Diffusion coefficient of a two-lane exclusion process

Each site of an infinite chain is a rung, with no particle (0), one in the upper (U) or lower (L) lane, or both (2). Strings of adjacent sites change at these rates:
U0 ⇌ 0U: 4 both ways
UL ⇌ 02: 1 both ways
20 ⇌ LU: 1 both ways
2L ⇌ L2: 1/4 both ways
U ⇌ L: 2 forward, 2/3 back
In equilibrium the sites are independent, and 0, U, L, 2 have probabilities 3/8, 1/8, 3/8, 1/8. Particles are conserved, so there is no gap: if nothing else is conserved, hydrodynamics predicts that a wave of small wave number k relaxes at the rate Dk². Bound the Green–Kubo coefficient D.

Bounds are rounded outwards (lower ones down, upper ones up). Percentages come from the printed bounds, and the one after “at least” is rounded down.

The density is 3/4, and the particle number's variance per site is χ = 7/16. By the Varadhan–Spohn formula, Dχ is the infimum of ΣPc(d + δG)². The sum is over the forward moves, of probability P, rate c and particle displacement d, and δG is the change in any weighted count G of local patterns. G = 0 gives Dχ ≤ (3/64)(4) + (3/64) + (3/64) + (3/64)(1/4) = 75/256, so D ≤ 75/112.

Upper bounds. Let N count a pattern, with * for any site. Scaling one count optimally removes b²/A, where b = ΣPc·d·δG and A = ΣPc·δG². For G = N(LU) − N(UL), the flux Pc, in units of 1/16384, splits by (d, δG), apart from (0, 0), as (0, −1): 1024, (0, 1): 1024, (1, −2): 435, (1, −1): 1554, (1, 0): 1971, (1, 1): 840. The distinct gains from a pattern of up to 2 sites that contains no 0, alone or less its mirror image:
G | b | A | D ≤
N(UL) | 99/2048 | 127/512 | 0.6482
N(U2) | 45/2048 | 17/256 | 0.6531
N(L2) | −9/512 | 505/8192 | 0.6582
N(LU) − N(UL) | −99/1024 | 3091/8192 | 0.6131
N(2U) − N(U2) | −45/1024 | 1075/8192 | 0.6361
N(2L) − N(L2) | 9/256 | 61/512 | 0.6460
Together, N(LU) − N(UL), N(2L) − N(L2) and N(2U) − N(U2) have A = [[3091,532,−259], [532,976,−532], [−259,−532,1075]]/8192 and b = (−99/1024, 9/256, −45/1024). The weights −A⁻¹b = (0.336, −0.345, 0.245) remove b·A⁻¹b, and give D ≤ 0.5431.

Lower bounds. Take other reversible rates a, of either sign, on the same moves, such that forward minus backward rates in a window equal h(window less its last site) − h(window less its first). Then ΣPa·δG = 0 for every G, and Cauchy–Schwarz gives Dχ ≥ (ΣPad)²/Σ(Pa²/c).
With each rule padded to 2 sites (an odd extra site goes on the right), take a = 1 for U0→0U, 1 for UL→02, 1 for 20→LU, 1 for 2L→L2, and otherwise 0. Then h = [U] + [2], where brackets test a pattern. So Dχ ≥ (3/16)²/(75/256), and D ≥ 48/175.
With each rule padded to 3 sites (an odd extra site goes on the right), take a = 19 for U00→0U0, 19 for U0U→0UU, 19 for U0L→0UL, 19 for U02→0U2, 7 for UL0→020, 7 for ULU→02U, 7 for ULL→02L, 7 for UL2→022, 7 for 200→LU0, 7 for 20U→LUU, 7 for 20L→LUL, 7 for 202→LU2, 3 for 2L0→L20, 3 for 2LU→L2U, 3 for 2LL→L2L, 3 for 2L2→L22, 9 for 0UU→0LU, 9 for 0UL→0LL, 12 for 0U2→0L2, −9 for UU0→UL0, 3 for UU2→UL2, −9 for LU0→LL0, 3 for LU2→LL2, −12 for 2U0→2L0, −3 for 2UU→2LU, −3 for 2UL→2LL, and otherwise 0. Then h = 19[U*] − 9[UU] − 9[UL] − 12[U2] + 3[LU] + 3[LL] + 4[L2] + 7[2*]. So Dχ ≥ (27/16)²/(3411/256), and D ≥ 0.4885.

Optimizing over all patterns, or all such rates, within a window:
sites | independent choices of a | D ≥ | D ≤ | seconds
2 | 1 | 0.2742 | 0.5431 | <0.01
3 | 3 | 0.4889 | 0.5300 | 0.05
4 | 15 | 0.5012 | 0.5282 | 0.8
5 | 59 | 0.5240 | – | 1

So 0.5240 ≤ D ≤ 0.5282, a width of 0.80% of the upper bound. The uncorrelated estimate G = 0 is too high by at least 26%. With the same rates at other densities (a on 4 sites, G on 3):
density | bound from G = 0 | D ≥ | D ≤
19/140 | 0.9472 | 0.8543 | 0.8845
7/20 | 0.8565 | 0.6924 | 0.7347
5/4 | 0.4375 | 0.3477 | 0.3570
33/20 | 0.2855 | 0.2551 | 0.2571